Raising a lower bound with T1 and T2 operators, a few at a time: one C=N bond and two lone pairs of guanidine with its C–N3 bond stretched to 2.30 Å, in a state of higher spin

Guanidine (CH₅N₃, SMILES NC(N)=N, with its heavy atoms numbered from the left), with its C–N3 bond stretched from 1.38 to 2.30 Å. Bond lengths in Å: C–N4 1.27. We keep 8 electrons in 6 delocalized RHF/cc-pVDZ orbitals, named by their main parts, and freeze the other 24. Filled in the mean field: 1 = σ(C–N4), 2 = sp(N1) + π(C–N4), 3 = sp(N4), 4 = sp(N1) − π(C–N4). Empty: 5 = π*(C–N4), 6 = σ*(C–N4).

Let a_p and b_p remove an up and a down electron from orbital p, and E_pq = a_p†a_q + b_p†b_q. Then H = Σ h_pq E_pq + ½ Σ (pq|rs) (E_pq E_rs − δ_qr E_ps) is defined by these rounded integrals, with h_pq = h_qp and (pq|rs) = (qp|rs) = (rs|pq). Any others are set to zero. That can drop small repulsion integrals. With that and the rounding, this H is only a model of the active space. Energies are in millihartree.
h11 = −4543, h22 = −2973, h33 = −3633, h44 = −3198, h55 = −3078, h66 = −3093, h12 = −8, h13 = 110, h14 = 1, h15 = −7, h16 = 300, h23 = −60, h24 = 442, h25 = 1, h26 = 17, h34 = −36, h35 = −1, h36 = 48, h45 = −319, h46 = 9, h56 = −3
(11|11) = 798, (11|22) = 372, (11|33) = 559, (11|44) = 475, (11|55) = 532, (11|66) = 722, (22|22) = 464, (22|33) = 298, (22|44) = 398, (22|55) = 395, (22|66) = 383, (33|33) = 672, (33|44) = 425, (33|55) = 441, (33|66) = 543, (44|44) = 435, (44|55) = 424, (44|66) = 462, (55|55) = 519, (55|66) = 545, (66|66) = 714
(12|12) = 28, (13|13) = 72, (14|14) = 57, (15|15) = 30, (16|16) = 145, (24|24) = 147, (25|25) = 74, (34|34) = 26, (35|35) = 29, (36|36) = 50, (45|45) = 107, (46|46) = 21, (56|56) = 42
(11|13) = −54, (11|16) = −62, (11|23) = 15, (11|24) = −147, (11|25) = 26, (11|36) = −34, (11|45) = 66, (22|13) = −34, (22|16) = 20, (22|24) = 79, (22|36) = −29, (22|45) = −57, (33|13) = 48, (33|16) = −94, (33|23) = 29, (33|24) = −128, (33|25) = −34, (33|36) = 39, (33|45) = 130, (44|16) = −45, (44|24) = −22, (44|25) = −32, (44|45) = 37, (55|13) = −29, (55|24) = −75, (55|25) = 46, (55|36) = −28, (66|13) = −56, (66|16) = −44, (66|24) = −127, (66|25) = 34, (66|36) = −24, (66|45) = 54
(12|14) = −38, (12|35) = −16, (12|56) = 30, (13|16) = −35, (13|25) = −25, (13|45) = 33, (14|35) = 25, (14|56) = −41, (15|26) = 17, (15|34) = 15, (15|46) = −22, (16|24) = 31, (16|25) = 60, (16|36) = −43, (16|45) = −86, (23|24) = −17, (23|45) = 15, (24|25) = −33, (24|45) = −80, (25|36) = −28, (25|45) = −42, (34|35) = 21, (35|56) = −16, (36|45) = 36

Here we take a higher spin than the mean field has, and keep the same orbitals and geometry.

E₀ is the lowest energy of this finite-basis H for 8 electrons with total spin 1. ⟨H⟩ is linear in the moments γ_pq = ⟨E_pq⟩ and Γ(pq|rs) = ⟨E_pq E_rs⟩ − δ_qr γ_ps, the spin-free one- and two-electron reduced density matrices (RDMs). As H is real, we can take the state to be real, with γ_pq = γ_qp and Γ(pq|rs) = Γ(rs|pq) = Γ(qp|sr). Minimizing ⟨H⟩ over all values of the moments that meet a chosen set of necessary conditions is a semidefinite program, and gives a lower bound (the variational 2-RDM method, or bootstrap).

Our operators are the excitations E_pq, the triplet excitations M_pq = √6 b_p†a_q, the singlet pairs S_pq = b_q a_p + b_p a_q, the triplet pairs T_pq = √6 a_q a_p, the hole pairs S† and T†, and c_p = √2 a_p and c†. The square roots only clear fractions. Averaging a state over all directions of its spin leaves γ and Γ unchanged, so we always do so, for trial states too. Then γ and Γ determine the averages of our operators' products, through ⟨a_p†a_q⟩ = γ_pq/2, ⟨a_p†b_r†b_s a_q⟩ = [2Γ(pq|rs) + Γ(ps|rq)]/6 and ⟨a_p†a_r†a_s a_q⟩ = [Γ(pq|rs) − Γ(ps|rq)]/6, and the same with a and b exchanged.

The N-representability conditions that we impose are:
- Sum rules, two for the number of electrons and one for the total spin: Σ γ_pp = 8, Σ_r Γ(pq|rr) = 7γ_pq and Σ Γ(pq|qp) = −20.
- The square O†O has ⟨O†O⟩ ≥ 0 for every real combination O of the operators in a chosen basis, so that their moment matrix ⟨A†B⟩ is positive semidefinite. It has a block for each type of operator, and the constant 1 counts as type E. Complete blocks give the P (S, T), Q (S†, T†) and G (E, M) conditions.

For a cubic operator O, the three-body terms cancel in the anticommutator {O†, O} = O†O + OO†, which we take as its square. So ⟨{O†, O}⟩ ≥ 0 is one more condition on the same moments (Erdahl). Cubic operators in the basis get blocks of their own, with entries ⟨{A†, B}⟩. The blocks Ec and Ma hold the products E_pq c_r (spin 1/2) and M_pq a_r (spin 3/2), and if complete they give the T2 condition. Sc and Ta hold S_pq c_r (spin 1/2) and T_pq a_r (spin 3/2), and give T1. Not all are independent, as S_pq c_r + S_qr c_p + S_rp c_q = 0.

This H is small enough to diagonalize, so we do that first. To make a trial state, we take the main kets of the exact lowest state, and optimize and round their amplitudes. This trial state, which we don't normalize, gives an upper bound. In its kets, pq creates the singlet pair a_p†b_q† + a_q†b_p†, pp creates a_p†b_p†, and a lone p creates a_p†.
ψ = 500|11 22 33 4 5⟩ − 199|11 33 44 2 5⟩ − 109|11 22 44 3 5⟩ − 26|22 33 44 1 6⟩ + 24|11 22 55 3 4⟩ − 24|22 33 66 4 5⟩ − 17|16 22 33 4 5⟩ + 13|11 22 56 3 4⟩ + 13|11 44 55 2 3⟩ − 10|11 22 66 4 5⟩ + 10|33 44 66 2 5⟩ − 9|11 26 33 4 5⟩ − 9|13 22 66 4 5⟩ + 8|22 33 55 1 6⟩ − 8|22 44 55 1 3⟩ + 7|16 33 44 2 5⟩ − 6|11 22 35 4 6⟩ − 6|11 33 55 2 4⟩ − 6|12 33 55 4 6⟩ + 5|11 44 66 2 5⟩ + 5|22 33 55 1 4⟩ + 5|22 44 66 3 5⟩ + 4|11 22 33 5 6⟩ + 4|11 22 44 5 6⟩ − 4|11 33 44 5 6⟩ + 4|11 36 55 2 4⟩ + 4|13 44 66 2 5⟩ + 4|16 22 44 3 5⟩ − 4|33 44 55 1 2⟩ + 3|11 22 33 4 6⟩ + 3|11 44 56 2 3⟩ + 3|33 44 55 1 6⟩ − 3|33 46 55 1 2⟩ − 2|11 22 55 3 6⟩ + 2|11 23 44 5 6⟩ + 2|11 24 33 5 6⟩ + 2|11 33 66 2 5⟩ − 2|22 33 44 5 6⟩ + 2|22 44 66 1 5⟩ − 2|22 55 66 3 4⟩ − |11 24 55 3 6⟩ + |12 44 55 3 6⟩ − |14 22 55 3 6⟩ + |16 22 55 3 4⟩ + |16 44 55 2 3⟩ − |44 55 66 2 3⟩
Its energy is U ≈ −16696.715, and its correlation energy, counted from the determinant of its most occupied natural orbitals, is 13.8. The orbitals hold 1.99, 1.87, 1.96, 1.17, 1.00 and 0.01 electrons. By the gap we mean U minus the lower bound, and by a gain or loss a rise or fall of the lower bound. We also use E₀ to judge our progress and decide when to stop.

We start with every linear and quadratic operator in the basis. The bound is then −16701.71.

At each step we look for single operators or small groups that would rule out the current minimizer, and shortlist them, mainly by cheap estimates that use ψ. We try each candidate by solving again, and keep the one that raises the bound most per operator. Those that we show or work through are picked afterwards: the winner, and a sample that favours large gains and violations. Choices are made before rounding, and ties or very near ties are broken arbitrarily. Gains, losses and computed bounds follow from the rounded gaps, so a very small gain or loss shows as zero. Moments, matrix entries, weights and other diagnostics are each rounded from unrounded values, so they can disagree in the last digits, or show as zero when small. Numbers are computed in floating point unless they are called proved. Proved bounds are rounded outwards, and the windows between them come from the printed numbers, as do percentages. By the minimizer we mean the optimal moments, taken near their analytic centre if they aren't unique.

The dual solution is a certificate: it writes ⟨H⟩ as the bound plus nonnegative terms, such as weighted squares. A term's slack is its value in ψ, so the slacks add up to the gap and show where the bound, or ψ, falls short. In a tight certificate, an operator's square can therefore have a large weight only if the operator nearly annihilates ψ. A certificate's split into squares isn't unique, so squares that we quote in different places can come from different splits. In tables, O combines the new operators, and perhaps some already in the basis, so that its square has a negative average at the minimizer.

Step 1. The gap is 4.99. We try 24 candidates, and show 10.
add | O | ⟨{O†, O}⟩ | in ψ | gain
E26c1, E41c6, E46c1, E56c6 | E46c1 − 0.9 E41c6 − 0.5 E26c1 + 0.1 E56c6 | −0.023 | 0.013 | 0.34
E41c1, E51c6, E53c6, E56c1 | E51c6 − 0.8 E56c1 − 0.5 E53c6 + 0.1 E41c1 | −0.027 | 0.010 | 0.51
E41c1, E51c6, E56c1 | E51c6 − 0.8 E56c1 + 0.1 E41c1 | −0.014 | 0.013 | 0.20
E41c6, E46c1, E56c6 | E46c1 − 0.9 E41c6 + 0.1 E56c6 | −0.017 | 0.013 | 0.22
M45a6, M54a6, M61a6, M63a6 | M61a6 − 0.3 M63a6 + 0.06 M54a6 + 0.03 M45a6 | −0.0046 | 0.010 | 0.10
M54a6, M61a6, M63a6 | M61a6 − 0.3 M63a6 + 0.06 M54a6 | −0.0032 | 0.011 | 0.06
S14c6, S16c5, S46c1 | S46c1 − 0.9 S14c6 − 0.5 S16c5 | −0.016 | 0.015 | 0.16
S14c6, S34c6, S46c1 | S14c6 − S46c1 − 0.6 S34c6 | −0.023 | 0.019 | 0.23
S14c6, S46c1 | S46c1 − 0.9 S14c6 | −0.0094 | 0.020 | 0.06
S46c1, S56c1 | S46c1 + 0.6 S56c1 | −0.0047 | 0.0079 | 0.05
We keep E41c1, E51c6, E53c6 and E56c1. The new certificate has E41c1 in the square of E51c6 − 0.65 E56c1 − 0.57 E53c6 + 0.11 E41c1, with weight 33.

Step 2. The gap is 4.48. We try 50 candidates, and show 8.
Slack in each block or other part of the certificate, leaving out any that rounds to zero: E 2.51, M 0.60, S 0.08, S† 0.86, T† 0.14, Ec 0.29.
Terms with most slack, taking at most one from each block: the square of E14 + 0.78 E46 − 0.7 E56 − 0.69 E21 + … with weight 85 has 0.8; the square of M16 − 0.29 M66 − 0.2 M36 + 0.14 M25 + … with weight 181 has 0.39; the square of S14† − 0.65 S12† − 0.65 S34† + 0.59 S16† + … with weight 44 has 0.33.
The minimizer has Γ(55|66) = 0.020 (0.012 in ψ) and Γ(15|32) = −0.013 (−0.005 in ψ; coefficient 0 in ⟨H⟩). For A = E51c6, B = E53c6, C = E32c6 and D = E41c1,
⟨{A†, A}⟩ = 2γ55 + Γ(11|66) + 2Γ(15|51) − Γ(55|66) = 0.00673
⟨{A†, B}⟩ = Γ(13|66) + 2Γ(15|53) = 0.0049, ⟨{B†, B}⟩ = 2γ55 + Γ(33|66) + 2Γ(35|53) − Γ(55|66) = 0.0146
⟨{A†, C}⟩ = 2Γ(15|32) = −0.0262, ⟨{B†, C}⟩ = 2Γ(23|53) = 0.000, ⟨{C†, C}⟩ = 2γ33 + Γ(22|66) + 2Γ(23|32) − Γ(33|66) = 0.264
⟨{A†, D}⟩ = −Γ(14|56) − Γ(16|54) = −0.0524, ⟨{B†, D}⟩ = 0, ⟨{C†, D}⟩ = 0, ⟨{D†, D}⟩ = γ44 + Γ(11|11) − Γ(11|44) = 0.82
So O = A − 0.3B + 0.1C + 0.06D has ⟨{O†, O}⟩ = −0.00083, against 0.0060 in ψ.
Adding E32c6 gains 0.11.
Other candidates:
add | O | ⟨{O†, O}⟩ | in ψ | gain
E26c1, E46c1 | E46c1 − 0.8 E26c1 + 0.7 E51c6 + 0.1 E41c1 | −0.0041 | 0.013 | 0.06
E34c6 | E51c6 − 0.6 E56c1 − 0.5 E53c6 + 0.1 E41c1 − 0.05 E34c6 | −0.0046 | 0.0087 | 0.13
E41c6, E46c1 | E41c6 − 0.6 E46c1 − 0.6 E51c6 | −0.0038 | 0.013 | 0.07
E46c1 | E51c6 + 0.9 E46c1 − 0.3 E53c6 + 0.1 E41c1 | −0.00037 | 0.010 | 0.00
E51c5 | E51c6 − 0.7 E56c1 − 0.6 E53c6 + 0.1 E41c1 − 0.02 E51c5 | −0.00048 | 0.0090 | 0.01
S11c6, S33c6, S36c1 | S11c6 − 0.8 S36c1 − 0.6 S33c6 | −0.011 | 0.013 | 0.06
S14c6, S34c6, S46c1 | S14c6 − S46c1 − 0.7 S34c6 | −0.016 | 0.019 | 0.10
We keep E34c6, which takes two electrons from sp(N1) − π(C–N4) and σ*(C–N4) and puts one into sp(N4). The new certificate has E34c6 in the square of E51c6 − 0.6 E56c1 − 0.54 E53c6 − 0.04 E34c6 + …, with weight 36.

Step 3. The gap is 4.35. We try 48 candidates, and show 9.
The minimizer has Γ(14|41) = −1.175 (−1.165 in ψ; coefficient 57 in ⟨H⟩, counting every term with this moment) and Γ(46|64) = −0.013 (−0.008 in ψ; coefficient 21 in ⟨H⟩). For A = E41c6, B = E46c1, C = E51c6 and D = E43c6,
⟨{A†, A}⟩ = 2γ44 + Γ(11|66) + 2Γ(14|41) − Γ(44|66) = 0.0029
⟨{A†, B}⟩ = −γ44 − Γ(14|41) + Γ(16|61) − Γ(46|64) = 0.0039, ⟨{B†, B}⟩ = 2γ44 − Γ(11|44) + Γ(11|66) + 2Γ(46|64) = 0.0027
⟨{A†, C}⟩ = 2γ45 + 2Γ(14|51) − Γ(45|66) = 0.0053, ⟨{B†, C}⟩ = −γ45 − Γ(14|51) − Γ(46|65) = −0.0004, ⟨{C†, C}⟩ = 2γ55 + Γ(11|66) + 2Γ(15|51) − Γ(55|66) = 0.008
⟨{A†, D}⟩ = Γ(13|66) + 2Γ(14|43) = 0.010, ⟨{B†, D}⟩ = −Γ(14|43) + Γ(16|63) = −0.008, ⟨{C†, D}⟩ = 2Γ(15|43) = 0.002, ⟨{D†, D}⟩ = 2γ44 + Γ(33|66) + 2Γ(34|43) − Γ(44|66) = 0.10
So O = A − 0.8B − 0.5C − 0.1D has ⟨{O†, O}⟩ = −0.0073, against 0.016 in ψ.
Adding E41c6, E43c6 and E46c1 gains 0.16, and separately they gain 0.03, 0.01 and 0.00.
Other candidates:
add | O | ⟨{O†, O}⟩ | in ψ | gain
E12c6 | E51c6 − 0.6 E53c6 − 0.6 E56c1 + 0.1 E41c1 + 0.04 E12c6 − 0.04 E34c6 | −0.00045 | 0.0083 | 0.01
E22c6 | E51c6 − 0.7 E53c6 − 0.7 E56c1 + 0.11 E41c1 − 0.05 E34c6 + 0.02 E22c6 | −0.0011 | 0.010 | 0.03
E41c6, E46c1 | E41c6 − 0.8 E46c1 − 0.5 E51c6 | −0.0054 | 0.016 | 0.10
E41c6, E46c1, E56c6 | E41c6 − E46c1 − 0.1 E56c6 | −0.013 | 0.014 | 0.18
E46c6 | E51c6 − 0.6 E56c1 − 0.5 E53c6 + 0.1 E41c1 − 0.04 E34c6 − 0.04 E46c6 | −0.0014 | 0.0080 | 0.04
E53c1 | E56c1 − 0.9 E51c6 − 0.1 E41c1 − 0.07 E53c1 + 0.04 E34c6 | −0.0032 | 0.0093 | 0.10
S11c6, S16c3, S33c6 | S11c6 + 0.5 S16c3 − 0.4 S33c6 | −0.0067 | 0.0076 | 0.06
S14c6, S34c6, S46c1 | S14c6 − S46c1 − 0.6 S34c6 | −0.015 | 0.019 | 0.10
We keep E53c1, which takes two electrons from σ(C–N4) and sp(N4) and puts one into π*(C–N4).

Step 4. The gap is 4.25. We try 51 candidates, and show 7.
The minimizer has γ44 = 1.181 (1.173 in ψ) and Γ(14|41) = −1.175 (−1.165 in ψ; coefficient 57 in ⟨H⟩). For A = S46c1, B = S14c6, C = S34c6 and D = S26c1,
⟨{A†, A}⟩ = 4 − 2γ11 − 2γ44 − 2γ66 + Γ(11|44) + Γ(11|66) + 2Γ(44|66) + 2Γ(46|64) = 0.002
⟨{A†, B}⟩ = −2 + γ11 + γ44 + γ66 − Γ(11|44) − Γ(14|41) + Γ(16|61) − Γ(44|66) − Γ(46|64) = 0.0044, ⟨{B†, B}⟩ = 4 − 2γ11 − 2γ44 − 2γ66 + 2Γ(11|44) + Γ(11|66) + 2Γ(14|41) + Γ(44|66) = 0.002
⟨{A†, C}⟩ = γ13 − Γ(13|44) − Γ(14|43) + Γ(16|63) = −0.006, ⟨{B†, C}⟩ = −2γ13 + 2Γ(13|44) + Γ(13|66) + 2Γ(14|43) = 0.006, ⟨{C†, C}⟩ = 4 − 2γ33 − 2γ44 − 2γ66 + 2Γ(33|44) + Γ(33|66) + 2Γ(34|43) + Γ(44|66) = 0.011
⟨{A†, D}⟩ = −2γ24 + Γ(11|24) + 2Γ(24|66) + 2Γ(26|64) = 0.004, ⟨{B†, D}⟩ = γ24 − Γ(11|24) − Γ(12|41) − Γ(24|66) − Γ(26|64) = −0.003, ⟨{C†, D}⟩ = −Γ(13|24) − Γ(14|23) = 0.000, ⟨{D†, D}⟩ = 4 − 2γ11 − 2γ22 − 2γ66 + Γ(11|22) + Γ(11|66) + 2Γ(22|66) + 2Γ(26|62) = 0.010
So O = A − 0.9B + 0.6C − 0.4D has ⟨{O†, O}⟩ = −0.018, against 0.018 in ψ.
Adding S14c6, S26c1, S34c6 and S46c1 gains 0.15.
Other candidates:
add | O | ⟨{O†, O}⟩ | in ψ | gain
E26c1, E41c6, E43c6, E46c1, E56c6 | E41c6 − E46c1 + 0.5 E26c1 − 0.1 E43c6 − 0.1 E56c6 | −0.022 | 0.014 | 0.43
E26c1, E41c6, E46c1 | E41c6 − 0.9 E46c1 + 0.6 E26c1 − 0.5 E51c6 | −0.010 | 0.021 | 0.23
E26c1, E41c6, E46c1, E56c6 | E41c6 − E46c1 + 0.6 E26c1 − 0.1 E56c6 | −0.020 | 0.015 | 0.33
E26c1, E46c1 | E46c1 − 0.8 E26c1 + 0.5 E51c6 + 0.1 E41c1 | −0.0044 | 0.013 | 0.13
E41c6, E46c1, E56c6 | E41c6 − E46c1 − 0.1 E56c6 | −0.013 | 0.014 | 0.18
M11a3, M45a6, M52a6, M61a6, M63a6 | M61a6 − 0.2 M11a3 − 0.2 M63a6 − 0.1 M52a6 + 0.03 M45a6 | −0.0027 | 0.010 | 0.06
We keep E26c1, E41c6, E43c6, E46c1 and E56c6.

Step 5. The gap is 3.82. We try 31 candidates, and show 8.
(a) The minimizer has γ66 = 0.0158 (0.0135 in ψ) and Γ(33|33) = 1.896 (1.912 in ψ). For A = S11c6, B = S16c3 and C = S33c6,
⟨{A†, A}⟩ = 8 − 8γ11 − 4γ66 + 4Γ(11|11) + 4Γ(11|66) = 0.0055
⟨{A†, B}⟩ = 2γ13 − 2Γ(11|13) + 2Γ(16|63) = −0.0085, ⟨{B†, B}⟩ = 4 − 2γ11 − 2γ33 − 2γ66 + Γ(11|33) + 2Γ(11|66) + 2Γ(16|61) + Γ(33|66) = 0.012
⟨{A†, C}⟩ = 4Γ(13|13) = 0.013, ⟨{B†, C}⟩ = 2γ13 − 2Γ(13|33) − 2Γ(13|66) − 2Γ(16|63) = 0.002, ⟨{C†, C}⟩ = 8 − 8γ33 − 4γ66 + 4Γ(33|33) + 4Γ(33|66) = 0.029
So O = A + 0.6B − 0.4C has ⟨{O†, O}⟩ = −0.0071, against 0.0078 in ψ.
Adding S11c6, S16c3 and S33c6 gains 0.08, though none of them helps alone.
(b) The minimizer has Γ(14|41) = −1.173 (−1.165 in ψ; coefficient 57 in ⟨H⟩) and Γ(14|43) = 0.0009 (−0.0017 in ψ; coefficient 0 in ⟨H⟩). For A = E41c6, B = E43c6, C = E46c1 and D = E42c6,
⟨{A†, A}⟩ = 2γ44 + Γ(11|66) + 2Γ(14|41) − Γ(44|66) = 0.0066
⟨{A†, B}⟩ = Γ(13|66) + 2Γ(14|43) = 0.0081, ⟨{B†, B}⟩ = 2γ44 + Γ(33|66) + 2Γ(34|43) − Γ(44|66) = 0.0980
⟨{A†, C}⟩ = −γ44 − Γ(14|41) + Γ(16|61) − Γ(46|64) = −0.0007, ⟨{B†, C}⟩ = −Γ(14|43) + Γ(16|63) = −0.0070, ⟨{C†, C}⟩ = 2γ44 − Γ(11|44) + Γ(11|66) + 2Γ(46|64) = 0.0086
⟨{A†, D}⟩ = Γ(12|66) + 2Γ(14|42) = −0.0039, ⟨{B†, D}⟩ = Γ(23|66) + 2Γ(24|43) = 0.1479, ⟨{C†, D}⟩ = −Γ(14|42) + Γ(16|62) = 0.0038, ⟨{D†, D}⟩ = 2γ44 + Γ(22|66) + 2Γ(24|42) − Γ(44|66) = 0.267
So O = A − 0.9B − 0.7C + 0.5D has ⟨{O†, O}⟩ = −0.0051, against 0.014 in ψ.
Adding E42c6 gains 0.23.
Gains from other candidates: E21c6, E31c6 and E55c6 → 0.22; E22c6 → 0.17; E23c6, E36c1 and E44c6 → 0.21; E26c2 → 0.12; E31c6, E36c1 and E55c6 → 0.20; E43c1 → 0.06.
We keep E42c6, which takes two electrons from sp(N1) + π(C–N4) and σ*(C–N4) and puts one into sp(N1) − π(C–N4). To see why E43c6 and E42c6 go together, note that (E43c6)†|11 22 44 3 5⟩ = (E42c6)†|11 33 44 2 5⟩. These kets have amplitudes −109 and −199 in ψ, so they cancel in the adjoint of E43c6 − 0.55 E42c6. Its square averages to 0.012 in ψ, against 0.087 for E43c6 alone. The new certificate has E42c6 in the square of E41c6 − 0.98 E46c1 − 0.72 E56c1 − 0.64 E43c6 + 0.37 E42c6 + …, with weight 21.

Step 6. The gap is 3.59. We try 30 candidates, and show 4.
add | O | ⟨{O†, O}⟩ | in ψ | gain
E46c6 | (no short one found with round coefficients and a sizeable violation) | – | – | 0.12
E35c6 | E41c6 − 0.6 E46c1 − 0.4 E43c6 + 0.2 E42c6 − 0.08 E56c6 + 0.04 E35c6 | −0.0015 | 0.0076 | 0.12
S11c6, S13c6 | S13c6 − 0.8 S11c6 | −0.0018 | 0.0074 | 0.01
S11c6, S16c3, S33c6 | S11c6 + 0.5 S16c3 − 0.4 S33c6 | −0.0081 | 0.0076 | 0.09
We keep E46c6, which takes two electrons from σ*(C–N4) and puts one into sp(N1) − π(C–N4).

Step 7. The gap is 3.47. We try 30 candidates, and show 3.
add | O | ⟨{O†, O}⟩ | in ψ | gain
E35c6 | E41c6 − 0.6 E46c1 − 0.4 E43c6 + 0.2 E42c6 − 0.08 E56c6 + 0.04 E35c6 | −0.00069 | 0.0076 | 0.13
S11c6, S16c3, S33c6 | S11c6 + 0.6 S16c3 − 0.5 S33c6 | −0.0080 | 0.010 | 0.07
S11c6, S33c6, S36c1 | S11c6 − 0.8 S36c1 − 0.6 S33c6 | −0.012 | 0.013 | 0.07
We keep E35c6, which takes two electrons from π*(C–N4) and σ*(C–N4) and puts one into sp(N4).

Step 8. The gap is 3.34. We try 42 candidates, and show 2.
add | O | ⟨{O†, O}⟩ | in ψ | gain
E26c6 | (no short one found with round coefficients and a sizeable violation) | – | – | 0.08
S11c6, S33c6, S36c1 | S11c6 − 0.8 S36c1 − 0.6 S33c6 | −0.012 | 0.013 | 0.07
We keep E26c6, which takes two electrons from σ*(C–N4) and puts one into sp(N1) + π(C–N4).

Step 9. The gap is 3.26. We try 38 candidates, and show 2.
Slack by part: E 1.40, M 0.37, S 0.06, S† 0.70, T† 0.08, Ec 0.65.
Terms with most slack: the square of E51c6 + 0.78 E46c1 − 0.63 E53c6 − 0.58 E26c1 + … with weight 33 has 0.38; the square of E11 + 0.93 E66 − 0.7 E13 − 3.62 + … with weight 86 has 0.37.
add | O | ⟨{O†, O}⟩ | in ψ | gain
E54c1 | (no short one found with round coefficients and a sizeable violation) | – | – | 0.09
S11c6, S33c6, S36c1 | S11c6 − 0.9 S36c1 − 0.7 S33c6 | −0.013 | 0.015 | 0.07
We keep E54c1, which takes two electrons from σ(C–N4) and sp(N1) − π(C–N4) and puts one into π*(C–N4).

Step 10. The gap is 3.17. We try 47 candidates, and show 3.
add | O | ⟨{O†, O}⟩ | in ψ | gain
E41c3 | (no short one found with round coefficients and a sizeable violation) | – | – | 0.07
S11c6, S16c3, S33c6 | S11c6 + 0.6 S16c3 − 0.5 S33c6 | −0.0090 | 0.010 | 0.08
S11c6, S33c6, S36c1 | S11c6 − 0.9 S36c1 − 0.7 S33c6 | −0.016 | 0.015 | 0.10
We keep E41c3, which takes two electrons from σ(C–N4) and sp(N4) and puts one into sp(N1) − π(C–N4).

Step 11. The gap is 3.10. We try 45 candidates, and show 3.
add | O | ⟨{O†, O}⟩ | in ψ | gain
E42c1 | (no short one found with round coefficients and a sizeable violation) | – | – | 0.06
S11c6, S16c3, S33c6 | S11c6 + 0.6 S16c3 − 0.5 S33c6 | −0.0081 | 0.010 | 0.06
S11c6, S33c6, S36c1 | S11c6 − 0.9 S36c1 − 0.7 S33c6 | −0.014 | 0.015 | 0.08
We keep E42c1, which takes two electrons from σ(C–N4) and sp(N1) + π(C–N4) and puts one into sp(N1) − π(C–N4).

At steps 1, 3 and 9 we also tried adding many operators at once and pruning them, but got no better small group. With 18 operators added, the bound is −16699.76 and the gap is 3.04. We stop here, after trying two more steps and undoing them, because they gain little per operator. The first one's best candidate, E21c2, would gain only 0.04. Adding many operators at once and pruning them gives no better small group.

Gains from completing one block: Ec → 2.27; Ma → 0.14; Sc → 0.97; Ta → 0.00.
Completing every cubic block would leave a gap of 0.767.

Call an orbital full if it holds over 1.5 electrons in ψ, empty if under 0.5, and otherwise half-full. This is what the bound loses when a whole class of operators is taken out of the basis, leaving aside the constant and any linear operators:
block | takes electrons from | puts them into | operators | loss
Ec | empty, full | full | 1 | 0.24
Ec | empty, empty | full | 1 | 0.09
Ec | empty, half-full | full | 2 | 0.47
Ec | full, full | half-full | 4 | 0.65
Ec | empty, full | half-full | 7 | 1.95
Ec | empty, empty | half-full | 2 | 0.37
Ec | full, half-full | half-full | 1 | 0.08

A cheaper search takes the candidate with the highest score per operator at each step, without trying the others. Let −v be the lowest eigenvalue that the candidate's block would have at the minimizer, and s the average in ψ of that eigenvector's square. To offset the factors √6, we divide the violations in blocks Ma and Ta by 1.5 before comparing them. From the same start, each score picks up to 13 operators, and stops sooner if it finds no candidate that fits. These are its picks, and the gap after each:
By the violation v: E41c1, E51c6, E53c6 and E56c1 → 4.48; E34c6 → 4.35; E53c1 → 4.25; E41c6, E46c1 and E56c6 → 4.07; E26c1 → 3.92; E35c6 → 3.80; E43c6 → 3.67; E42c6 → 3.47.
By the relative violation v/(v + s): E51c6 and E53c6 → 4.87; E41c6 → 4.68; E31c1 → 4.58; E56c1 → 4.49; E34c6 → 4.35; E46c1 → 4.28; E26c1 → 4.16; E56c6 → 4.05; E53c1 → 3.97; E23c1 → 3.89; E35c6 → 3.77; E32c1 → 3.68.
By their product v²/(v + s): E41c1, E51c6, E53c6 and E56c1 → 4.48; E26c1, E41c6, E46c1 and E56c6 → 4.23; E34c6 → 4.02; E53c1 → 3.92; S11c6, S16c3 and S33c6 → 3.84.
The search above, which also tried larger groups, left 3.47 after 13 operators.

The sum-of-squares certificate for the conditions that we chose, rounded to rational numbers and verified in exact arithmetic, proves E₀ ≥ −16699.76. These are some of its main squares:
weight | operator | slack
426 | E16 − 0.3 E36 − 0.22 E33 + 0.79 + … | 0.19
230 | M16 − 0.2 M36 + 0.09 M25 + 0.09 M45 + … | 0.21
131 | E11 + 0.96 E66 − 0.56 E13 − 3.87 + … | 0.28
22 | T34† + 0.76 T14† + 0.53 T26† + 0.34 T15† + … | 0.04
48 | E41c6 − 0.7 E56c1 − 0.56 E46c1 + 0.48 E26c1 + … | 0.29
38 | E51c6 − 0.74 E56c1 + 0.68 E46c1 − 0.68 E53c6 + … | 0.37
The sum E11 + E66 counts the electrons in σ(C–N4) and σ*(C–N4) together, and that number fluctuates much less than its parts: its variance is 0.0044 in ψ, against 0.015 for E11 alone.
Since E41c6 takes an electron from the nearly empty σ*(C–N4), and its adjoint puts an electron into the nearly full σ(C–N4), both nearly annihilate ψ, and its square averages to only 0.0082 there.
Since E51c6 takes an electron from the nearly empty σ*(C–N4), and its adjoint puts an electron into the nearly full σ(C–N4), both nearly annihilate ψ, and its square averages to only 0.0089 there.

With the trial state, we have proved −16699.76 ≤ E₀ ≤ −16696.71, a window of 3.05, or 22% of ψ's correlation energy. Our earlier diagonalization gave E₀ ≈ −16696.83, so the lower bound is off by 2.93 and the upper by 0.12.